Inner projections for two anyons with statistics parameter 1/4 in a trap, with van der Waals repulsion

Two anyons in a plane gain the phase exp(iπα), α = 1/4, on exchange, and their wavefunction vanishes at contact. They have H = ½(p₁² + p₂² + r₁² + r₂²) + V in oscillator units, with V = 80/r⁶ at distance r. E is the lowest level with relative angular momentum α and an unexcited centre of mass.

Bounds are rounded outwards (lower ones down, upper ones up). Gaps come from the printed numbers.

Write the state as f(r) times the free r^(1/4) exp(−r²/4). On f, H = 9/4 + K + V, and means ⟨…⟩ have the weight r^(3/2) exp(−r²/2). Here Krᵏ = k rᵏ − k(k + 1/2) rᵏ⁻², so Kr = −(3/2)/r + r and Kr² = −5 + 2r². Its levels are 0, 2, 4, … ⟨Krᵏ⟩ = 0 and ⟨r⟩ = μ = √2 Γ(7/4)/Γ(5/4) ≈ 1.433966 give ⟨r⁻¹⟩ = (2/3)μ, ⟨r²⟩ = 5/2, ⟨r³⟩ = (7/2)μ, ⟨r⁴⟩ = 45/4, ⟨r⁵⟩ = (77/4)μ, ⟨r⁶⟩ = 585/8, ⟨r⁷⟩ = (1155/8)μ, ⟨r⁸⟩ = 9945/16, ⟨r⁹⟩ = (21945/16)μ and ⟨r¹⁰⟩ = 208845/32.

Schwarz's inequality gives V ≥ |g⟩⟨g|/⟨g²/V⟩ for any g. Choosing g = (K − ε)f makes this weaker repulsion solvable: it lifts as many of K's levels above ε as the quadratic form G = ⟨fg⟩ + ⟨g²/V⟩ has negative directions. Try f = 1, with Kf = 0 and 1/V = r⁶/80:
⟨r⁶f²⟩ = ⟨r⁶⟩ = 585/8.
So G = (117/128)ε² − ε, negative from 0 to 1.094. Hence E − 9/4 ≥ 1.094.

At ε = 1.933, one level must be lifted:
f = 1 − 3.8r + 3.2r²
g = 5.7/r − 17.933 + 3.5454r + 0.2144r²
⟨fg⟩ ≈ −21.22544
⟨g²/V⟩ ≈ 21.22497.
G ≈ −0.00047 < 0, so E − 9/4 ≥ 1.933. Bazley's projection on 1, 2, 4, 8 and 16 of K's eigenfunctions gives 1.094, 1.845, 1.867, 1.988 and 2.0138.

Building f from the first n of 1, r, r², …, with Rayleigh–Ritz in r², r³, r⁴, …, encloses E − 9/4. Gaps are relative to V's shift of this level, about 2.02.
n | lower | upper | gap | time
2 | 1.37 | 2.31 | 47% | 10 ms
3 | 1.93 | 2.19 | 13% | 10 ms
4 | 1.968 | 2.059 | 4.5% | 10 ms
6 | 1.993 | 2.041 | 2.4% | 20 ms
8 | 2.0117 | 2.0207 | 0.45% | 40 ms
12 | 2.0160 | 2.0173 | 0.064% | 60 ms
16 | 2.01654 | 2.01681 | 0.013% | 0.12 s
24 | 2.016657 | 2.016677 | 0.00099% | 0.29 s
So 4.266657 ≤ E ≤ 4.266677.